A quantum dot of ten unit cubes in two layers

Layer 1:
· · A B ·
· · C D E
F G H I ·

Layer 2:
· · · · ·
· · J · ·
· · · · ·

Layers are stacked along z, with x to the right and y up the page. Bound the lowest eigenvalue λ of the continuum −∇² in the union of A to J, with ψ = 0 on its surface. How much does λ rise when one cube is removed?

Bounds, including those on each rise, are rounded outwards (lower ones down, upper ones up). Gaps and rises come from the printed bounds.

Enlarging the dot lowers λ, so the enclosing 5×3×2 box gives λ ≥ π²(1/25 + 1/9 + 1/4) ≥ 3.958. The ball of the same volume 10, with a radius just under 1.3366, lies lower too (Faber–Krahn), so λ ≥ π²/1.3366² ≥ 5.524. Along a wall-to-wall chord of length ℓ, the kinetic energy is at least π²/ℓ² per unit probability. Summed over the axis-parallel chords through a point, 1/ℓ² is 1/9 + 1/9 + 1/4 = 17/36 in C; 1/16 + 1/9 + 1 = 169/144 in H and I; 1/9 + 1/9 + 1 = 11/9 in D; 1/9 + 1/4 + 1 = 49/36 in A and B; 1/16 + 1 + 1 = 33/16 in F and G; 1/9 + 1 + 1 = 19/9 in E; and no less in J. So λ ≥ 17π²/36 ≥ 4.660.

A plane section, which costs at least its own lowest level (certified separately), can replace two of the chords. Each cube then pays for its section and for the chord normal to it.

normal | sections and their lower bounds | a cheapest cube | λ ≥
x | ACHJ 8.10; BDI 10.96; E, F, G 19.73 | H: 8.10 + π²/16 | 8.71
y | CDEJ 9.35; FGHI 10.48; AB 12.33 | C: 9.35 + π²/9 | 10.44
z | ABCDEFGHI 3.19; J 19.73 | C: 3.19 + π²/4 | 5.65

The inscribed 2×3×1 box ABCDHI gives λ ≤ 49π²/36 ≤ 13.44. A better trial state mixes the normalized ground states of three boxes, each extended by zero: u₁ on ABCDHI (2×3×1, level 13.44), u₂ on CDE (3×1×1, level 20.84) and u₃ on CJ (1×1×2, level 22.21). Where they overlap, (∫uᵢuⱼ, ∫∇uᵢ·∇uⱼ) is (0.580, 7.01) for u₁u₂; (0.258, 1.56) for u₁u₃; (0.214, 2.89) for u₂u₃. These are rounded to the safe side, and ψ = 10u₁ + u₂ + 2u₃ has ∫ψ² ≥ 127.776 and ∫|∇ψ|² ≤ 1667.84, so λ ≤ 13.06.

Hersch's method gives each shared face its own number p, and adds p∫ψ² over that face to the energy on one side and −p∫ψ² on the other, which changes nothing in total. Each cube then separates into intervals with these Robin coefficients at their ends (∞ at walls), and λ is at least the lowest cube's level. The table gives each interval's two coefficients and its ground state, with rounded constants and coordinates measured within the cube, and adds up the exact levels, each rounded down.

cube | x ends: ground state | y | z | level ≥
A | (∞, 0.3): sin(1.74x) | (−1.4, ∞): sinh(1.14(1−y)) | (∞, ∞): sin(πz) | 3.03 − 1.31 + 9.86 = 11.58
B | (−0.3, ∞): sin(1.35(1−x)) | (−1, ∞): (1−y) | (∞, ∞): sin(πz) | 1.82 + 9.86 = 11.68
C | (∞, 0.7): sin(1.92x) | (1, 1.4): cos(1.40y − 0.62) | (∞, 2.8): sin(2.43z) | 3.68 + 1.96 + 5.89 = 11.53
D | (−0.7, 2.8): sin(0.287(1−x) + 0.10) | (1, 1): cos(1.31y − 0.65) | (∞, ∞): sin(πz) | 0.08 + 1.70 + 9.86 = 11.64
E | (−2.8, ∞): sinh(2.78(1−x)) | (∞, ∞): sin(πy) | (∞, ∞): sin(πz) | −7.72 + 9.86 + 9.86 = 12.00
F | (∞, −2.8): sinh(2.78x) | (∞, ∞): sin(πy) | (∞, ∞): sin(πz) | −7.72 + 9.86 + 9.86 = 12.00
G | (2.8, −2.8): exp(2.8x) | (∞, ∞): sin(πy) | (∞, ∞): sin(πz) | −7.84 + 9.86 + 9.86 = 11.88
H | (2.8, 0.3): sin(1.34x + 0.45) | (∞, −1): y | (∞, ∞): sin(πz) | 1.80 + 9.86 = 11.66
I | (−0.3, ∞): sin(1.35(1−x)) | (∞, −1): y | (∞, ∞): sin(πz) | 1.82 + 9.86 = 11.68
J | (∞, ∞): sin(πx) | (∞, ∞): sin(πy) | (−2.8, ∞): sinh(2.78(1−z)) | 9.86 + 9.86 − 7.72 = 12.00

Hence λ ≥ 11.53, set by C, which beats the planes' 10.44. Subdividing tightens this. Each row below uses the optimal p on its grid for the lower bound, and Rayleigh–Ritz with piecewise triquadratic functions for the upper one. Graded parts grow as 1:3:5 from both ends.

parts per side | numbers p | functions | lower | upper | gap/upper | time
1 | 11 | 23 | 11.64 | 12.61 | 7.7% | 20 ms
2 equal | 164 | 375 | 11.79 | 12.45 | 5.3% | 40 ms
4 equal | 1616 | 3983 | 12.04 | 12.34 | 2.4% | 0.5 s
4 graded | 1616 | 3983 | 12.12 | 12.33 | 1.7% | 0.5 s
6 graded | 5796 | 14663 | 12.208 | 12.305 | 0.79% | 3.7 s

Removing a cube can only raise λ. The same method encloses the new level, here for seven of the cubes, favouring the well-occupied ones, beside the (uncertified) probability that each held before. Rises are measured from [12.208, 12.305].

removed | probability | lower | upper | rise
A | 7.6% | 13.26 | 13.49 | 7.7% to 11%
B | 6.7% | 13.10 | 13.35 | 6.4% to 9.4%
C, which cuts off J | 38% | 17.08 | 17.40 | 38% to 43%
D, which cuts off E | 28% | 16.48 | 16.83 | 33% to 38%
E | 0.6% | 12.30 | 12.50 | at most 2.4%
F | <0.1% | 12.12 | 12.33 | at most 1.00%
H, which cuts off FG | 9.7% | 13.42 | 13.63 | 9.0% to 12%